29 + 2 unequal charges on the sphere S³ with the Gaussian core exp(−3r²)

31 classical particles lie on the unit sphere in ℝ⁴: 29 of kind A with charge q = 1 and 2 of kind B with charge q = 2. A pair at chord distance r has the energy qq′ times exp(−3r²). Enclose the lowest total energy E₀.

Bounds are rounded outwards (lower ones down, upper ones up). Unless stated otherwise, gaps come from the printed bounds, and shares of the gap are rounded so that they add up.

With t = x·y = 1 − r²/2, two unit charges have f(t) = exp(6t − 6). The zonal polynomials of S³ are P₁ = t, P₂ = (4t² − 1)/3, P₃ = 2t³ − t, P₄ = (16t⁴ − 12t² + 1)/5, … By the addition theorem, Σ_ij z_i z_j P_k(t_ij) ≥ 0 for any weights z.

First take z = q. Then any h = Σ c_k P_k ≤ f with c₁, c₂, … ≥ 0 gives E₀ ≥ [1089c₀ − 37h(1)]/2, as Σq = 33 and Σq² = 37. That is the Delsarte–Yudin problem for M = 1089/37 ≈ 29.432 equal particles. If their low multipoles vanished, a particle's partners would have Σ t^j = M⟨t^j⟩ − 1, with the uniform average ⟨t^j⟩, that is −1, 6.3581, −1, 2.6791, −1, 1.2994, … The best h of degree m touches f at the nodes t of their Gauss or Radau rule, with weights w, and proves 18.5 Σ w f. The table uses the unrounded t and w.
m | t (w) | f(t) | lower bound
1 | −0.035 (28.43) | 0.002007 | 1.0
2 | −1 (5.48), 0.195 (22.95) | 6.144×10⁻⁶, 0.008002 | 3.39
3 | −0.534 (13.43), 0.411 (15.01) | 0.0001008, 0.02917 | 8.12
4 | −1 (1.8), −0.341 (14.7), 0.488 (11.93) | 6.144×10⁻⁶, 0.0003195, 0.04637 | 10.31
5 | −0.763 (5.52), −0.159 (13.01), 0.533 (9.9) | 2.548×10⁻⁵, 0.0009535, 0.06083 | 11.374

A single h touches f at the same t for all pairs, whatever their charges. Instead give pairs of the kinds a and b their own h_ab = c_ab + Σ G_k[a, b] P_k ≤ f. If the matrices G_k are positive semidefinite, each multipole term T_k = ½ Σ_ij q_i q_j G_k[a_i, a_j] P_k(t_ij) is nonnegative, and E is a constant plus Σ_pairs qq′(f − h_ab) + Σ T_k. A certificate of degree 4, checked in interval arithmetic, is
h_AA = 0.0335 + 0.106 P₁ + 0.1351 P₂ + 0.1097 P₃ + 0.0471 P₄
h_AB = 0.0301 + 0.0895 P₁ + 0.1104 P₂ + 0.0819 P₃ + 0.0309 P₄
h_BB = 0.0262 + 0.0756 P₁ + 0.0903 P₂ + 0.0612 P₃ + 0.0203 P₄
The G_k pass an exact positivity test, with determinants 3.4×10⁻⁶, 1.1×10⁻⁵, 6.0×10⁻⁶, 1.3×10⁻⁶. The constant is qq′c_ab for each pair, less ½q² Σ_k G_k[a, a] for each particle:
E₀ ≥ 406 × 0.0335 + 116 × 0.0301 + 4 × 0.0262 − 14.5 × 0.3979 − 4 × 0.2474 = 10.43825.

Semidefinite programs give the best certificates. The middle columns are the dual optimum's nearest shell with at least 0.05 partners, as t (partners), and are uncertified.
degree | A around A | A around B | B around B | lower bound | seconds
1 | −0.029 (28) | −0.054 (29) | −0.08 (1) | 1.0 | 0.09
2 | 0.205 (22.6) | 0.166 (23.23) | 0.127 (1) | 3.41 | 0.1
4 | 0.508 (11.48) | 0.42 (13.38) | 0.346 (0.37) | 10.46 | 0.2
5 | 0.562 (9.18) | 0.438 (12.81) | 0.356 (0.16) | 11.616 | 0.2
7 | 0.562 (9.19) | 0.468 (10.49) | 0.386 (1) | 11.694 | 0.3
12 | 0.566 (8.95) | 0.466 (10.54) | 0.376 (1) | 11.729 | 0.6
20 | 0.566 (8.95) | 0.466 (10.54) | 0.376 (1) | 11.729 | 0.96

The best of 800 numerical descents has its nearest pairs in these ranges (up to four in a row).
pairs | t (partners) | energy of all such pairs
A around A | 0.68 to 0.39 (8.55), 0.32 to 0.29 (0.83), 0.12 to −0.33 (12), −0.41 to −0.46 (1.24) | 9.955
A around B | 0.47 to 0.44 (12), −0.1 (3), −0.17 (1), −0.27 to −0.33 (9) | 1.946
B around B | −0.39 (1) | 0.001
So 11.729 ≤ E₀ ≤ 11.902. Relative to the upper bound, the gap is 4.4% with a single h of degree 5, and with matrices 92% at degree 1, 71% at 2, 12% at 4, 2.4% at 5, 1.7% at 7, 1.5% at 12 and 1.5% at 20.

From unrounded values, the last gap comes from f − h on AA pairs (35%), T₆ (28%), T₁₀ (10%), T₉ (7%) and other terms, each no larger (20% in all). In the degree-20 certificate, the top eigenvectors of G₁, G₂, …, times the charges, weight a B 1.64, 1.55, 1.42, 1.13, 0.74, −0.81 times as much as an A, against the charge ratio 2.